Casimir inequalities for the spin-(½, ½, 2, ½, ½) Heisenberg kagome strip

Each cell n ∈ ℤ has spins aₙ, bₙ, cₙ, dₙ and fₙ of lengths ½, ½, 2, ½ and ½ (ħ = 1), and

H = Σₙ [aₙ·cₙ + bₙ·cₙ + cₙ·dₙ + cₙ·fₙ + aₙ·dₙ + bₙ·fₙ + 2 (dₙ·aₙ₊₁ + fₙ·bₙ₊₁)].

Bound the ground-state energy per cell, e, in exact rationals by adding angular momenta.

Bounds and percentage ranges are rounded outwards (lower ends down, upper ends up), but a fraction's decimal after ≈ is rounded to the nearest. The gap and percentages come from the printed bounds.

Averaged over n, let x = ⟨aₙ·cₙ + bₙ·cₙ + cₙ·dₙ + cₙ·fₙ⟩/4, y = ⟨aₙ·dₙ + bₙ·fₙ⟩/2 and z = ⟨dₙ·aₙ₊₁ + fₙ·bₙ₊₁⟩/2, so that e = 4x + 2y + 4z. A block here is two groups of spins, with one coupling inside each and one between them. The pairs in a group of total length A add up to [A(A + 1) − Σs(s + 1)]/2, and groups of lengths A ≥ B have a scalar product in [−B(A + 1), AB]. A block's lowest level, averaged over its images under the lattice's symmetries, is a linear inequality on the means, and a linear program combines these.

Single bonds give x ≥ −3/2, y ≥ −3/4 and z ≥ −3/4, so e ≥ −6 − 3/2 − 3 = −21/2 = −10.5.

Blocks of three spins:
- With a₁ + d₁ of length 0 or 1, c₁·(a₁ + d₁) + 3 a₁·d₁ is at least 0 − 9/4 = −9/4 or −3 + 3/4 = −9/4, so 2x + 3y ≥ −9/4 (the last optimum had −21/4).
- d₁·(c₁ + a₂) ≥ −½×(5/2 + 1), so x + z ≥ −7/4 (was −9/4).
Then e = (2/3)(2x + 3y) + (8/3)(x + z) + (4/3)z ≥ −3/2 − 14/3 − 1 = −43/6 ≈ −7.1667. An optimal point is x = −1, y = −1/12, z = −3/4. Such blocks of four, five or six gain nothing in x, y and z alone.

Bring in the uncoupled p = ⟨aₙ·aₙ₊₁ + bₙ·bₙ₊₁ + dₙ·dₙ₊₁ + fₙ·fₙ₊₁⟩/4, which must cancel in the end:
- With a₁ + d₁ of length 0 or 1, 2 (a₁ + d₁)·(c₁ + a₂) + 7 a₁·d₁ is at least 0 − 21/4 = −21/4 or −7 + 7/4 = −21/4, so 4x + 7y + 2z + 2p ≥ −21/4.
- With d₁ + a₂ of length 0 or 1, −2 a₁·(d₁ + a₂) + d₁·a₂ is at least 0 − 3/4 = −3/4 or −1 + 1/4 = −3/4, so −2y + z − 2p ≥ −3/4.
Then e = (2/5)(4x + 7y + 2z + 2p) + (12/5)(x + z) + (2/5)(−2y + z − 2p) + (2/5)z ≥ −21/10 − 21/5 − 3/10 − 3/10 = −69/10 = −6.9. An optimal point is x = −1, y = 1/20, z = −3/4, p = −1/20.

Bring in the uncoupled q = ⟨cₙ·aₙ₊₁ + cₙ·bₙ₊₁ + dₙ·cₙ₊₁ + fₙ·cₙ₊₁⟩/4, which must cancel in the end:
- With a₁ + c₁ + a₂ of length 1, 2 or 3, 6 d₁·(a₁ + c₁ + a₂) + a₁·c₁ + a₁·a₂ + c₁·a₂ is at least −6 − 11/4 = −35/4, −9 − 3/4 = −39/4 or −12 + 9/4 = −39/4, so 7x + 6y + 6z + p + q ≥ −39/4.
- With a₁ + c₁ of length 3/2 or 5/2, −5 a₂·(a₁ + c₁) + a₁·c₁ is at least −15/4 − 3/2 = −21/4 or −25/4 + 1 = −21/4, so x − 5p − 5q ≥ −21/4.
Then e = (1/3)(7x + 6y + 6z + p + q) + (8/5)(x + z) + (1/15)(x − 5p − 5q) + (2/5)z ≥ −13/4 − 14/5 − 7/20 − 3/10 = −67/10 = −6.7. An optimal point is x = −1, y = 3/20, z = −3/4, p = −3/20, q = 1.

All two-group blocks of up to six among seven consecutive spins (ordered a₁, b₁, c₁, d₁, f₁, a₂, …), with 12 unknowns, give e ≥ −6.6679 from 10 inequalities, a separate certificate that is not printed. The uncoupled p and q were picked with hindsight, by trying subsets of the means in this program's certificate.

From above, take products of blocks in which two groups at full length are coupled to their least total spin. The projection theorem gives the moments, and a bond between blocks has their product. Periods of 1 and 2 cells were searched.
- Single spins, repeated every two cells: point a₁, b₁, d₁, f₁, c₂ up and c₁, a₂, b₂, d₂, f₂ down. Then x = −1, y = 1/4 and z = −1/4, so e ≤ −9/2 = −4.5.
- Pairs, repeated every two cells: couple c₁ with a₁ to total spin 3/2, pointing up, so that ⟨a₁·c₁⟩ = −3/2, ⟨cᶻ₁⟩ = 9/5 and ⟨aᶻ₁⟩ = −3/10; likewise c₂ with d₂, pointing down; point a₂, b₂, f₂ up and b₁, d₁, f₁ down. Then x = (−6×9/10 − 2×3/2)/8 = −21/20, y = (2×3/20 + 2×1/4)/4 = 1/5 and z = (−3×1/4 − 9/100)/4 = −21/100, so e ≤ −116/25 = −4.64.
- Up to five spins, repeated every cell: couple a₁ + b₁ + d₁ + f₁ (spin 2) with c₁ to a singlet, so that, for example, ⟨a₁·c₁⟩ = −3/2. Then x = −3/2, y = 1/4 and z = 0, so e ≤ −11/2 = −5.5.

Numerically, locally translation-invariant density matrices on 9 spins certify e ≥ −6.385 (0.4 s for the best cluster tried), and a matrix-product state of bond dimension 32 certifies e ≤ −6.260 (1 s). The gap between the rational bounds −6.6679 (from all two-group blocks) and −11/2 is 1.17, about 19% of |e| ≈ 6.260. By the numerical bounds, the rational lower bound's own error is 24 to 35% of that gap.

The matrix-product state has x = −1.286, y = 0.193, z = −0.376, p = −0.122 and q = 0.727 (uncertified). Its excess over −67/10, which includes its own error, is the sum of each inequality's slack times its multiplier:

inequality | slack | multiplier | product
7x + 6y + 6z + p + q ≥ −39/4 | 0.255 | 1/3 | 0.085
x + z ≥ −7/4 | 0.088 | 8/5 | 0.141
x − 5p − 5q ≥ −21/4 | 0.939 | 1/15 | 0.063
z ≥ −3/4 | 0.374 | 2/5 | 0.150

These products, from the rounded means, add up to 0.439.

With coupling J on the z bonds, e = 4x + 2y + 2Jz. Leaving out the uncoupled pairs, the inequalities above give:

J | optimal x, y, z | e ≥
0 to 4/3 | −3/2, 1/4, −1/4 | −11/2 − (1/2)J
4/3 to 4 | −1, −1/12, −3/4 | −25/6 − (3/2)J